The second gap of the optical superlattice −8 cos 8x − 10 cos 10x

An atom on the infinite line has H = −d²/dx² + V with V = −8 cos 8x − 10 cos 10x, of period π, in recoil units. Bound the gap between bands 2 and 3.

Bounds are rounded outwards (lower ones down, upper ones up). Percentages, and bounds on the gap for this V, come from the printed numbers.

V is even, so by Floquet theory gap n lies between the levels aₙ and bₙ that grow out of cos nx and sin nx. Here they are a₂ and b₂, of period π. Adding the amplitudes gives V ≥ v = −18.

a₂ is the second level among 1, cos 2x, cos 4x, …, where
V × 1 = −8 cos 8x − 10 cos 10x
V cos 2x = −4 cos 6x − 5 cos 8x − 4 cos 10x − 5 cos 12x
V cos 4x = −4 cos 4x − 5 cos 6x − 4 cos 12x − 5 cos 14x
V cos 6x = −4 cos 2x − 5 cos 4x − 4 cos 14x − 5 cos 16x
V cos 8x = −4 − 5 cos 2x − 4 cos 16x − 5 cos 18x
Twice the mean of f(H − E)g, for f and g up to cos 8x, is the matrix

  [−2E, 0, 0, 0, −8]
  [0, 4 − E, 0, −4, −5]
  [0, 0, 12 − E, −5, 0]
  [0, −4, −5, 36 − E, 0]
  [−8, −5, 0, 0, 64 − E]

At E = 3.12 its pivots in Gaussian elimination (exact in sign) are −6.24, 0.880, 8.88, 11.9 and −0.741. As two are negative, min–max gives a₂ < 3.12. On the omitted waves H − E ≥ q² + v − E, where q ≥ 10 is the wave number. So the Schur complement is at least the matrix minus Σ uuᵀ/(q² + v − E), with u each wave's column of couplings. For the lower bound take E = 2.79:

omitted | u | denominator
cos 10x | (−10, −4, 0, 0, 0) | 100 − 18 − 2.79 = 79.21
cos 12x | (0, −5, −4, 0, 0) | 144 − 18 − 2.79 = 123.21
cos 14x | (0, 0, −5, −4, 0) | 196 − 18 − 2.79 = 175.21
cos 16x | (0, 0, 0, −5, −4) | 256 − 18 − 2.79 = 235.21
cos 18x | (0, 0, 0, 0, −5) | 324 − 18 − 2.79 = 303.21

The entries that change are
(1, 1): −5.58 − 100/79.21 ≈ −6.842
(1, 2): 0 − 40/79.21 ≈ −0.505
(2, 2): 1.21 − 16/79.21 − 25/123.21 ≈ 0.805
(2, 3): 0 − 20/123.21 ≈ −0.162
(3, 3): 9.21 − 16/123.21 − 25/175.21 ≈ 8.937
(3, 4): −5 − 20/175.21 ≈ −5.114
(4, 4): 33.21 − 16/175.21 − 25/235.21 ≈ 33.012
(4, 5): 0 − 20/235.21 ≈ −0.085
(5, 5): 61.21 − 16/235.21 − 25/303.21 ≈ 61.060

The pivots become −6.84, 0.842, 8.91, 10.1 and 1.25. As only one is negative, a₂ ≥ 2.79.

b₂ is the lowest level among sin 2x, sin 4x, sin 6x, …, where
V sin 2x = 4 sin 6x + 5 sin 8x − 4 sin 10x − 5 sin 12x
V sin 4x = 4 sin 4x + 5 sin 6x − 4 sin 12x − 5 sin 14x
V sin 6x = 4 sin 2x + 5 sin 4x − 4 sin 14x − 5 sin 16x
V sin 8x = 5 sin 2x − 4 sin 16x − 5 sin 18x
V sin 10x = −4 sin 2x − 4 sin 18x − 5 sin 20x
Up to sin 10x the matrix is

  [4 − E, 0, 4, 5, −4]
  [0, 20 − E, 5, 0, 0]
  [4, 5, 36 − E, 0, 0]
  [5, 0, 0, 64 − E, 0]
  [−4, 0, 0, 0, 100 − E]

At E = 2.92 its pivots are 1.08, 17.1, 16.8, 17.5 and −0.106. As one is negative, b₂ < 2.92. For the lower bound take E = 2.7:

omitted | u | denominator
sin 12x | (−5, −4, 0, 0, 0) | 144 − 18 − 2.7 = 123.3
sin 14x | (0, −5, −4, 0, 0) | 196 − 18 − 2.7 = 175.3
sin 16x | (0, 0, −5, −4, 0) | 256 − 18 − 2.7 = 235.3
sin 18x | (0, 0, 0, −5, −4) | 324 − 18 − 2.7 = 303.3
sin 20x | (0, 0, 0, 0, −5) | 400 − 18 − 2.7 = 379.3

The entries that change are
(1, 1): 1.3 − 25/123.3 ≈ 1.09724
(1, 2): 0 − 20/123.3 ≈ −0.16221
(2, 2): 17.3 − 16/123.3 − 25/175.3 ≈ 17.02762
(2, 3): 5 − 20/175.3 ≈ 4.88591
(3, 3): 33.3 − 16/175.3 − 25/235.3 ≈ 33.10248
(3, 4): 0 − 20/235.3 ≈ −0.08500
(4, 4): 61.3 − 16/235.3 − 25/303.3 ≈ 61.14958
(4, 5): 0 − 20/303.3 ≈ −0.06594
(5, 5): 97.3 − 16/303.3 − 25/379.3 ≈ 97.18134

The pivots become 1.10, 17.0, 16.8, 17.8 and 2.51. As none is negative, b₂ ≥ 2.7.

So −0.13 ≤ a₂ − b₂ ≤ 0.42, which leaves even its sign open. With other numbers of waves in each sector:

waves | b₂ | a₂ | uncertainty/gap | time
2 | [1.9, 4.1] | [−2.1, 4.1] | 7929% | 2 ms
3 | [2.50, 3.49] | [2.0, 4.1] | 2917% | 2 ms
4 | [2.66, 3.09] | [2.71, 3.46] | 1114% | 2 ms
5 | [2.70, 2.92] | [2.79, 3.12] | 519% | 2 ms
6 | [2.7309, 2.7359] | [2.80, 3.04] | 231% | 2 ms
7 | [2.7309, 2.7355] | [2.8364, 2.8461] | 13% | 2 ms
8 | [2.73125, 2.73184] | [2.8369, 2.8413] | 4.7% | 2 ms
9 | [2.73127, 2.73166] | [2.83718, 2.83805] | 1.2% | 4 ms
10 | [2.731284, 2.731353] | [2.83721, 2.83751] | 0.35% | 2 ms
11 | [2.7312872, 2.7312889] | [2.837221, 2.837316] | 0.091% | 4 ms
12 | [2.73128723, 2.73128800] | [2.8372249, 2.8372287] | 0.0043% | 3 ms
13 | [2.73128724, 2.73128730] | [2.83722499, 2.83722596] | 0.00097% | 3 ms

The gap therefore lies in [0.10593769, 0.10593872].

No sum of the steps 8 and 10 takes wave number −2 to 2, so this gap opens only through scattering that includes a backward step.

Changing one amplitude:

amplitude of cos 10x | a₂ − b₂
10 | [0.105, 0.106]
0 | 0, as the period shortens
−5 | [0.0274, 0.0275]
−10 | [0.105, 0.106]
−20 | [0.369, 0.370]
−30 | [0.661, 0.662]